Sums of squares for the gap of the q-deformed AKLT chain at q = 3/2

On an infinite chain with the spin-1 states |+⟩, |0⟩, |−⟩, Ω has amplitudes ⋯A(s₁)A(s₂)⋯, where
A(+) = [[0,13], [0,0]]
A(0) = [[4,0], [0,−9]]
A(−) = [[0,0], [−6,0]]
In H = Σhᵢ, each h projects 2 adjacent sites on the kernel of their density matrix in Ω. Bound the bulk gap Δ.

All bounds are rounded outwards (lower ones down, upper ones up). The percentage width comes from the printed bounds, as does the percentage after “at least”, which is rounded down.

The entries of A(s₁)A(s₂) give the 2-site states that occur in Ω:
(1,1): −78|+−⟩ + 16|00⟩
(1,2): −117|+0⟩ + 52|0+⟩
(2,1): 54|0−⟩ − 24|−0⟩
(2,2): 81|00⟩ − 78|−+⟩
They span 4 of 9 dimensions. Products of length 2 span all 2×2 matrices and 3 sites have exactly 4 zero-energy states. So on any longer stretch those differ only by their end indices, and Ω is the infinite chain's only one. The range of h, split into the parts P that it does not mix, is the orthogonal complement, spanned by these orthogonal vectors (squared norms in brackets):
P₁: φ₁ = |++⟩ (1)
P₂: φ₂ = |−−⟩ (1)
P₃: φ₃ = 4|+0⟩ + 9|0+⟩ (97)
P₄: φ₄ = 16|+−⟩ + 78|00⟩ + 81|−+⟩ (12901)
P₅: φ₅ = 4|0−⟩ + 9|−0⟩ (97)

The transfer map E(X) = ΣA(s)XA(s)ᵀ is [[16,169], [36,81]] on X₁₁,X₂₂ and −36 on X₁₂ (likewise transposed). From (x + 36)³(x − 133) = 0 its top eigenvalue is λ = 133, with left eigenvector L = diag(4, 13) and right R = diag(13, 9). The next in modulus is −36, so the correlation length is 0.765.

Upper bound. Superpose, with phases zˣ = e^(ikx), the states in which site x has B in place of A, where B(+) = 2e₁₂, B(0) = 0, B(−) = e₂₁ in matrix units eᵢⱼ. A term of H feels only the copies with B under it, and each φ with N ≠ 0 contributes:
φ | N = ⟨φ|BA + zAB⟩ | tr(N†LNR)/‖φ‖²
φ₃ | (−72+72z)e₁₂ | 373248/97 − (373248/97) cos k
φ₄ | (−192+208z)e₁₁ + (1053−972z)e₂₂ | 18947.1 − 18886.6 cos k
φ₅ | (36−36z)e₂₁ | 438048/97 − (438048/97) cos k
The sum 27311 − 27250 cos k, over λ²tr(LR) = 2989441, is the energy per site: 0.01825 at k = π. Less their component −6/1729 along Ω, copies 0,1,2,3 sites apart overlap by 0.0139, −0.00883, 0.00239, −0.000647, and the Fourier sum of all overlaps is the squared norm per site, 0.03813. So Δ ≤ 0.479. The single mode Σₓe^(ikx)(Oₓ − ⟨O⟩)Ω with O = Sᶻ and k = π gives 0.479. Optimizing B on 1, 2, 3, 4, 5 sites (8, 24, 72, 216, 648 parameters, 2 s) gives Δ ≤ 0.479, 0.46639, 0.466289, 0.466284, 0.466284 at k = π.

A short certificate, checked exactly, is M = {h₁,h₂} + (36/97)h₁ + (36/97)h₂ ≥ 0, with h² = h. The anticommutators have total weight 1 at distance 1, as in H², and farther terms commute and have products ≥ 0. So the translates of M add up to at most H² − (25/97)H, and Δ ≥ 25/97.

Lower bounds. Let εₘ be the least nonzero level of m consecutive terms with open ends. Terms more than 1 apart commute, so their products are ≥ 0, and ‖h‖ ≤ 1. Squaring the block and adding its translates, as Knabe did, then gives Δ ≥ (mεₘ − 1)/(m − 1). Gosset and Mozgunov's weights j(m + 1 − j) on the terms give (28/27)(ε₆ − 3/28) at m = 6. More flexibly, a semidefinite program makes Σᵢⱼhᵢhⱼ/(m − |i − j|) − γΣhᵢ/m + Y⊗1 − 1⊗Y ≥ 0 on the block, where Y acts on the excited states of m − 1 terms, within each class of strings that they connect. Over all translates Y cancels and only distant products are missing, so H² ≥ γH and Δ ≥ γ.
m | largest matrix | εₘ ≥ | Knabe | Gosset–Mozgunov | unknowns in Y | γ | seconds
2 | 7 | 61/97 | 25/97 | 25/97 | 5 | 0.257 | 0.03
3 | 19 | 0.5634 | 0.3451 | 0.365 | 59 | 0.443 | 0.04
4 | 51 | 0.5311 | 0.3748 | 0.394 | 525 | 0.46581 | 0.2
5 | 141 | 0.5137 | 0.392 | 0.405 | 4407 | 0.466224 | 20
6 | 393 | 0.5023 | 0.402 | 0.409 | – | not run | 0.3

What mattered at m = 4. Each version of that inequality is limited by a worst block state (uncertified), whose products at distance 0, 1, … add up to about the best γ, in units of its energy. With Y = 0 it has 16, 34, 34, 16% of its energy on successive terms (averaged over degenerate states), whereas Y forces equal shares.
version | % of its energy in the leading parts of h | products by distance | γ
Y = 0 | P₄: 24, P₃: 23, P₅: 23, P₁: 15, the rest: 15 | 1.000, −0.641, 0.030, 0.0001 | 0.388
no products beyond distance 1 | P₄: 36.8, P₃: 21.5, P₅: 21.5, P₁: 10.1, the rest: 10.1 | 1.000, −0.633 | 0.367
full | P₃: 24, P₅: 24, P₄: 22, P₁: 15, the rest: 15 | 1.000, −0.565, 0.031, 0.0002 | 0.46581
The best trial state puts 14, 14, 23, 26, 23% of its energy in P₁, P₂, P₃, P₄, P₅ (averaged over 3 degenerate ones).

So 0.466224 ≤ Δ ≤ 0.466284, a width of 0.013% of the upper bound. The level ε₆ exceeds Δ by at least 7.7%. A ring of 9 sites has gap 0.495 (uncertified), but these bounds are for the infinite chain.